Frustrating spins 1/2 on a gyroelongated triangular bipyramid

All 8 sites have spin s = 1/2. H = Σ J Sᵢ·Sⱼ over 18 bonds:
J = 1 on 1–7, 2–7, 3–7
J = −1 on 1–4, 1–5, 2–5, 2–6, 3–4, 3–6, 4–8, 5–8, 6–8
J = x on 1–2, 1–3, 2–3, 4–5, 4–6, 5–6
As x rises from 0, bound the first point x* at which the ground state's total spin changes.

Bounds are rounded outwards (lower ones down, upper ones up), and the intercepts and slopes of the states' lines are rounded up. Percentages come from the printed bounds.

Write H = A + xB. For x ≤ 0, Lieb–Mattis applies to the sublattices {1…6,8} and {7}, of spins 7×1/2 = 7/2 and 1/2, so S = 3. Let E be the lowest energy with S = 3, and F that of the other 4 sectors. Certified diagonalization (<0.1 s) gives, at x = 0:
S | multiplets | energy ≥ | slope ⟨B⟩ ≤
0 | 14 | −1.208 | −0.539
1 | 28 | −1.808 | −0.492
2 | 20 | −2.359 | −0.012
3 | 7 | −3.367 | 1.501
4 | 1 | −1.501 | 1.501

Split B into solvable pieces, with S(…) summing spins:
  0.5 S(1,2,3)² ≥ 0.5×(1/2)×(3/2) = 0.375
  0.5 S(4,5,6)² ≥ 0.5×(1/2)×(3/2) = 0.375
Subtract the squares' s(s+1) terms, 3×0.75 = 2.25. So B ≥ 0.375 + 0.375 − 2.25 = −1.5. By Weyl, F ≥ −2.359 − 1.5x while E's state at x = 0 gives E ≤ −3.366 + 1.501x, so x* ≥ 1.007/3.001 ≥ 0.335.

E and F are concave, so they lie above their chords and below their states' lines ⟨A⟩ + x⟨B⟩. The spin holds while one of E's lines is under F's chords, and has changed once one of F's lines is under E's chords. A coarse scan first finds the spin changed at x = 1, so start there.
x = 1: E ≥ −1.867 with line −3.366 + 1.501x, and F ≥ −2.861 (S = 1) with line −1.537 − 1.322x.
  −3.366 + 1.501x minus F's chord is −1.007 at 0 and 0.996 at 1, so x* ≥ 1×1.007/2.003 ≥ 0.50.
  −1.537 − 1.322x minus E's chord is 1.83 at 0 and −0.992 at 1, so x* ≤ 1×1.83/2.822 ≤ 0.65.
x = 0.6: E ≥ −2.467 with line −3.366 + 1.501x, and F ≥ −2.373 (S = 2) with line −2.346 − 0.043x.
  [0, 0.6] is safe: at worst, at 0.6, −2.465 < −2.373.
  −3.366 + 1.501x minus F's chord is −0.0924 at 0.6 and 0.996 at 1, so x* ≥ 0.6 + 0.4×0.0924/1.0884 ≥ 0.633.
x = 0.66: E ≥ −2.3762 with line −3.3661 + 1.5001x, and F ≥ −2.4262 (S = 1) with line −1.6206 − 1.2204x.
  −3.3661 + 1.5001x minus F's chord is −0.09304 at 0.6 and 0.050166 at 0.66, so x* ≥ 0.6 + 0.06×0.09304/0.143206 ≥ 0.6389.
  −1.6206 − 1.2204x minus E's chord is 0.11416 at 0.6 and −0.049864 at 0.66, so x* ≤ 0.6 + 0.06×0.11416/0.164024 ≤ 0.6418.
x = 0.64: E ≥ −2.4062 with line −3.3661 + 1.5001x, and F ≥ −2.4019 (S = 1) with line −1.6264 − 1.2115x.
  [0.6, 0.64] is safe: at worst, at 0.64, −2.406 < −2.402.
  −3.3661 + 1.5001x minus F's chord is −0.004136 at 0.64 and 0.050166 at 0.66, so x* ≥ 0.64 + 0.02×0.004136/0.054302 ≥ 0.6415.
  −1.6264 − 1.2115x minus E's chord is 0.00444 at 0.64 and −0.04979 at 0.66, so x* ≤ 0.64 + 0.02×0.00444/0.05423 ≤ 0.6417.

So 0.6415 ≤ x* ≤ 0.6417. The width is 0.031% of the lower end, and Weyl's bound reached 52% of that end. To first order in x, S = 2 would cross at (−2.359 + 3.367)/(1.501 + 0.012) ≈ 0.666. Classical spins start to cant near 0.667. Further diagonalization finds a ground state with S = 1 at x = 0.643, 1, 1.5, 2, 3, 5 and 10.